Closed-walk bounds for the Γ-matrix Kitaev model on a five-coordinated tetragonal net, K = (1, 1, 1)

Spins 3/2, each with five anticommuting Hermitian matrices Γ that square to 1, sit on an infinite five-coordinated tetragonal net. Its 3D cell has eight sites (A1 to A8), and A3(0,1,1) is A3 shifted by (0,1,1) cells. Each cell's 20 bonds form three symmetry classes:
class 1, K₁ = 1: A1–A3, A1–A3(0,1,1), A2–A5, A2–A5(0,−1,0), A4–A6, A4–A6(1,0,0), A7–A8, A7–A8(1,0,−1) (making chains)
class 2, K₂ = 1: A1–A2, A3–A5(−1,−1,0), A4–A7, A6–A8(0,−1,−1) (making dimers)
class 3, K₃ = 1: A1–A6(0,0,−1), A1–A8, A2–A6(1,0,0), A2–A8(1,0,−2), A3–A4, A3–A7(0,−1,−2), A4–A5(0,−1,1), A5–A7 (making chains)
A site uses a different Γ for each of its bonds in H = Σ K ΓᵢΓⱼ. Bound the ground-state energy per site, e, without assuming a flux sector.

Bounds are rounded outwards (lower ones down, upper ones up). Gaps come from the printed bounds.

Kitaev's mapping turns H into free Majorana fermions with conserved bond signs uᵢⱼ = −uⱼᵢ = ±1. For the best signs, e = −⟨|ε|⟩/2, averaged over the eigenvalues ε of Mᵢⱼ = iKuᵢⱼ. Row sums show |ε| ≤ 5. The moments μₙ = ⟨εⁿ⟩ count closed walks, and odd loops cancel against their reverses. Let w₁ be the mean product of iu around these loops, from −1 (π flux) to 1:
w₁: A1–A2–A5–A7–A4–A3, eight hexagons a cell
With ΣK² = 5 at A1,
  μ₂ = 5
  μ₄ = 45
  μ₆ = 485 + 12w₁
  μ₈ = 5725 + 384w₁ + 184v
where −1 ≤ v ≤ 1 averages the 92 further loops a cell that 8 steps can trace.

Cauchy–Schwarz gives e ≥ −√μ₂/2 ≥ −1.1181. An even polynomial that touches t = |ε| from above at 3/2 and 7/2 uses more:
  53361 + 36892t² − 2192t⁴ + 64t⁶ − 84000t = (2t − 3)²(2t − 7)²(121 + 40t + 4t²) ≥ 0.
Averaging gives 84000⟨|ε|⟩ ≤ 170221 + 768w₁, which is at most 170989, at w₁ = 1. So e ≥ −24427/24000 > −1.0178.

For a trial sector, take u = 1 along each bond as listed, but −1 on A2–A5(0,−1,0), A7–A8 and A4–A5(0,−1,1), repeated in every cell. Then w₁ = 1, and this sector has μ₄ = 45 and μ₆ = 497. Hölder's inequality gives e ≤ −√(μ₂³/μ₄)/2 ≤ −0.8333, and polynomials under |ε| of degree 8, 12 and 32 give −0.9428, −0.9675 and −0.9892. An uncertified band sum is −0.9921.

Any even polynomial above |ε| on [0, 5] bounds e from below once every loop is given its worst flux. A linear program picks one of each degree, and Sturm's theorem checks it. The last two columns describe the uncertified optimum, and like the gap they use the loop relations.
degree | loop types | e ≥ | with loop relations | relative gap to −0.9892 | touches at t | w₁
2 | 0 | −1.1181 | −1.1181 | 13% | 2.2 | –
4 | 0 | −1.0715 | −1.0715 | 8.3% | 2.0, 5.0 | –
6 | 1 | −1.0171 | −1.0171 | 2.8% | 1.4, 3.4 | 1
8 | 11 | −1.0136 | −1.0136 | 2.5% | 1.4, 3.3, 5.0 | 1
10 | 56 | −1.0101 | −1.0031 | 1.4% | 1.1, 2.6, 3.6 | 1
12 | 486 | −1.0101 | −1.0008 | 1.2% | 1.1, 2.5, 3.6, 5.0 | 0.90
The 5176 loop relations at degree 12 are among the linear inequalities that follow when two loops' signs fix that of a third.

The best lower bound is the table's entry for degree 12 with loop relations, from a separate polynomial that isn't printed. So −1.0008 ≤ e ≤ −0.9892. The 0.0116 between the bounds is too wide for this energy argument to fix the sign of w₁.